Certifying the spin gap of a C₁₁H₁₁ radical with one square in the Hubbard model

The molecule is C₁₁H₁₁, with the SMILES [CH2]C1=CC(=C)C1=CC=CC=C. Its 11 carbons, numbered in that order, have one π orbital each, and the 11 bonds are 1–2–3–4–5, 6–7–8–9–10–11, 2–6 and 4–6. The Hamiltonian is H = −t Σ hᵢⱼ + U Σ nᵢ↑nᵢ↓, where hᵢⱼ = Σσ (c†ᵢσ cⱼσ + h.c.) hops along a bond. Here t = 1 and U = 2, so energies are in units of t.

For 11 π electrons in this finite lattice model, E(S) is the lowest energy with total spin S. Which spin lies lowest, and by how much?

Bounds are rounded outwards (lower ones down, upper ones up). Gaps and percentages come from the rounded numbers.

The Hückel levels are ±2.367, ±1.732, ±1.119, ±1, ±0.377 and 0, so 11 free electrons leave an open shell, with one in the orbital at 0. That level is spanned by |1⟩ − |3⟩ + |5⟩. Atoms 1, 3, 5, 6, 8 and 10 form one sublattice, against five in the other, so Lieb's theorem gives S = 1/2, but not the size of the gap. The table has the first four of the six possible spins.

S | multiplets | free electrons | E(S) ≤ (Lanczos vector)
1/2 | 104,544 | −13.19 | −8.780
3/2 | 81,675 | −12.44 | −8.321
5/2 | 24,200 | −10.44 | −7.000
7/2 | 2,904 | −8.20 | −5.505

The trial states suggest Δ = E(3/2) − E(1/2) ≈ 0.459, but a positive lower bound on Δ needs a lower bound on E(3/2) above −8.780. We minimize ⟨H⟩ over moments for which ⟨A†B⟩ is a positive semidefinite matrix, and verify the dual solution in interval arithmetic. The sector enters as ⟨A†Z⟩ = 0 for Z = Σnᵢ − 11 and the total Sᶻ − S and S⁺, which annihilate a multiplet's top state. Moments are averaged over particle–hole conjugation and the symmetry (1↔5, 2↔4). Rung 0 draws A and B from 1, cᵢσ, nᵢ, nᵢ↑nᵢ↓, cᵢ↑cᵢ↓ and the spins Sᵢ, and each later rung adds a family, all together with adjoints, spin-rotated images and i ↔ j.

rung | added | moments | seconds | E(1/2) ≥ | E(3/2) ≥ | Δ ≥ | Δ ≤
0 | – | 328 and 328 | 0.2 | −13.193 | −12.438 | −3.658 | 4.872
1 | nᵢ↓cᵢ↑ on the 11 atoms | 443 and 443 | 0.3 | −9.309 | −8.708 | 0.072 | 0.988
2 | Sᶻᵢcⱼ↑ + S⁻ᵢcⱼ↓ on the 11 bonds | 834 and 834 | 1.3 | −9.008 | −8.486 | 0.294 | 0.687
3 | Sᶻᵢcₖ↑ + S⁻ᵢcₖ↓ on the 12 pairs i, k two bonds apart | 1521 and 1521 | 5.4 | −8.913 | −8.449 | 0.331 | 0.592
4 | c†ᵢσ cⱼσ′ and cᵢσ cⱼσ′ on the 11 bonds | 1988 and 1988 | 13 | −8.906 | −8.443 | 0.337 | 0.585
5 | nᵢcⱼ↑ on the 11 bonds | 2741 and 2741 | 35 | −8.895 | −8.414 | 0.366 | 0.574
6 | c†ⱼ↓cᵢ↑cᵢ↓ on the 11 bonds | 3679 and 3679 | 54 | −8.859 | −8.379 | 0.401 | 0.538

Rung 1 is the first to prove Δ > 0, and the last bracket is 30% as wide as the expected gap. For the other spins, rung 1 without the condition on S⁺ gives E(S) ≥ −7.485 for all S ≥ 5/2. So the ground state is a doublet, and these bounds put every other spin at least 0.401 higher. The differences of each rung's two lower bounds, 0.601, 0.522, 0.464, 0.463, 0.481 and 0.480 from rung 1 on, are only estimates. At rung 4, a rotation-invariant mixture with only ⟨S²⟩ ≥ 15/4 has 954 moments and gives E(3/2) ≥ −8.925, a loss of 0.482. Keeping Sᶻ = 3/2 but dropping the condition on S⁺ gives −8.443, with no loss at these digits.

Some uncertified moments at rung 6, beside the symmetry-averaged trial states', are:

moment | S = 1/2, optimum | S = 1/2, trial | S = 3/2, optimum | S = 3/2, trial
⟨Sᶻ₁⟩ | 0.183 | 0.209 | 0.242 | 0.242
⟨Sᶻ₂⟩ | −0.048 | −0.058 | −0.058 | −0.073
⟨Sᶻ₃⟩ | 0.197 | 0.216 | 0.304 | 0.314
⟨Sᶻ₆⟩ | 0.038 | 0.038 | 0.224 | 0.244
⟨Sᶻ₇⟩ | −0.020 | −0.035 | 0.056 | 0.047
⟨Sᶻ₈⟩ | 0.016 | 0.018 | 0.103 | 0.104
⟨Sᶻ₉⟩ | −0.008 | −0.026 | 0.186 | 0.198
⟨Sᶻ₁₀⟩ | 0.005 | 0.009 | −0.018 | −0.030
⟨h₁₂⟩ | 1.365 | 1.382 | 1.321 | 1.352
⟨h₂₃⟩ | 0.929 | 0.938 | 0.859 | 0.859
⟨h₂₆⟩ | 0.704 | 0.672 | 0.796 | 0.789
⟨h₆₇⟩ | 1.358 | 1.405 | 0.907 | 0.870
⟨h₇₈⟩ | 1.015 | 0.974 | 1.381 | 1.430
⟨h₈₉⟩ | 1.384 | 1.427 | 0.882 | 0.834
⟨h₉,₁₀⟩ | 0.954 | 0.911 | 1.239 | 1.258
⟨h₁₀,₁₁⟩ | 1.541 | 1.585 | 1.217 | 1.230
electrons per orbital at −1.000 | 1.898 | 1.896 | 1.873 | 1.893
electrons per orbital at −0.377 | 1.758 | 1.818 | 1.057 | 1.020
electrons per orbital at 0.000 | 1.000 | 1.000 | 1.000 | 1.000
electrons per orbital at 0.377 | 0.242 | 0.182 | 0.943 | 0.980
electrons per orbital at 1.000 | 0.102 | 0.104 | 0.127 | 0.106

For other values of U the first rungs give these lower bounds on Δ.

U | E(1/2) ≤ | E(3/2) ≤ | difference | rung 1 | rung 2 | rung 3 | rung 4
1 | −10.756 | −10.175 | 0.581 | 0.448 | 0.517 | 0.532 | 0.535
4 | −6.054 | −5.751 | 0.303 | −0.447 | 0.005 | 0.095 | 0.101
8 | −3.498 | −3.335 | 0.163 | −0.596 | −0.142 | 0.004 | 0.006
16 | −1.834 | −1.754 | 0.080 | −0.409 | −0.118 | 0.004 | 0.005